Temple and Schur bounds for Fe₃Cu₂ as a fan of 3 triangles

Sites 1, 2, 3 are Fe³⁺ (s = 5/2); sites 4, 5 are Cu²⁺ (s = 1/2). H = Σ J Sᵢ·Sⱼ over 7 bonds (model values, cm⁻¹):
J = 100 on 4–5
J = 60 on 1–5, 2–5, 3–5
J = 50 on 2–3
J = 40 on 1–2
J = 20 on 3–4
Bound E(S), the lowest energy of total spin S, and find the ground state's spin.

Bounds are rounded outwards (lower ones down, upper ones up), and the squared elements w and the terms of Schur's sum are rounded up. Errors and differences come from the printed numbers.

With S(…) summing spins, H is H₀ = 40 S(1,3)·S₂ + 60 S(1,2,3,4)·S₅ plus V = 10 S₂·S₃ + 20 S₃·S₄ + 40 S₄·S₅. If S(1,3), S(1,2,3) and S(1,2,3,4) have spins a, b and c, H₀ has Kambe's levels ε = −20 a(a+1) + 20 b(b+1) − 30 c(c+1) + 30 S(S+1) − 197.5. Piece by piece,
  20 S₄·S(3,5) ≥ −20×(1/2)×(3 + 1) = −40
  10 S₂·S₃ ≥ −10×(5/2)×(5/2 + 1) = −87.5
  20 S₄·S₅ ≥ −20×(1/2)×(1/2 + 1) = −15
Pairs in several pieces get their full J: 2×20 = 40 on 4–5. So V ≥ −40 − 87.5 − 15 = −142.5.

By Weyl, a sector's nth level is at least its nth ε − 142.5; ρ is this bound for n = 2. Its first Kambe state has ⟨H⟩ = η ≥ E, where each bond of V adds J × projection factors × the dot product of the groups it joins. V's squared elements w to other states follow from 6j symbols, and only nonzero ones are listed. Temple gives E ≥ η − Σw/(ρ − η) if η < ρ. The Schur complement gives E ≥ L if L < ρ and Σ w/(ε − 142.5 − L) ≤ η − L.

S = 5/2, 21 multiplets: (a, b, c) = (5, 5/2, 3) at ε = −720, (5, 7/2, 3) at −580, (5, 5/2, 2) at −540, (4, 5/2, 3) at −520, …
  η = −720 + 10×(1/2)×(−15) + 20×(6/7)×(5/4) + 40×(1/6)×(−2) = −16525/21, between −786.905 and −786.904, and ρ = −722.5.
  To (5, 7/2, 3) at −580: w = 20²×45/98 < 183.7
  To (5, 5/2, 2) at −540: w = 40²×35/144 < 388.9
  To (4, 5/2, 3) at −520: w = (7×10 + 20)²×275/7056 < 315.7
  To (4, 7/2, 3) at −380: w = 20²×5/882 < 2.268
  Temple: E ≥ −786.905 − 890.568/64.404 ≥ −800.74.
  Schur: L = −795.27 works, as 183.7/72.77 + 388.9/112.77 + 315.7/132.77 + 2.268/272.77 ≤ 2.525 + 3.449 + 2.378 + 0.009 = 8.361 ≤ 8.365.

S = 3/2, 16 multiplets: (a, b, c) = (5, 5/2, 2) at ε = −690, (4, 3/2, 2) at −590, (4, 5/2, 2) at −490, (4, 3/2, 1) at −470, …
  η = −690 + 10×(1/2)×(−15) + 20×(6/7)×(−7/4) + 40×(−1/6)×(−3/2) = −785, and ρ = −732.5.
  To (4, 3/2, 2) at −590: w = 20²×11/18 < 244.5
  To (4, 5/2, 2) at −490: w = (5×10 − 20)²×11/144 = 68.75
  Temple: E ≥ −785 − 313.25/52.5 ≥ −790.97.
  Schur: L = −789.72 works, as 244.5/57.22 + 68.75/157.22 ≤ 4.273 + 0.438 = 4.711 ≤ 4.72.

Diagonalization certifies −792.7166 ≤ E(5/2) ≤ −792.7165. Errors from that upper end, relative to η − E ≈ −786.904 + 792.7165 = 5.8125, with Schur and Ritz keeping the lowest Kambe states exactly:
  Weyl: ≥ −862.5 (1201%)
  Temple: ≥ −800.74 (138%)
  1 state: ≥ −795.27 (44%), ≤ −786.904 (100%)
  2 states: ≥ −794.52 (31%), ≤ −788.27 (76%)
  3 states: ≥ −793.83 (19%), ≤ −791.03 (29%)
  5 states: ≥ −792.730 (0.23%), ≤ −792.667 (0.85%)
  9 states: ≥ −792.7167 (<0.01%), ≤ −792.7162 (<0.01%)

For other spins Weyl gives E(7/2) ≥ −752.5 from (5, 7/2, 4), E(1/2) ≥ −702.5 from (4, 3/2, 1), E(9/2) ≥ −602.5 from (5, 9/2, 5), and no less for the rest. So S = 5/2 is lowest, by between −789.72 + 792.7165 = 2.9965 and −785 + 792.7166 = 7.7166 cm⁻¹.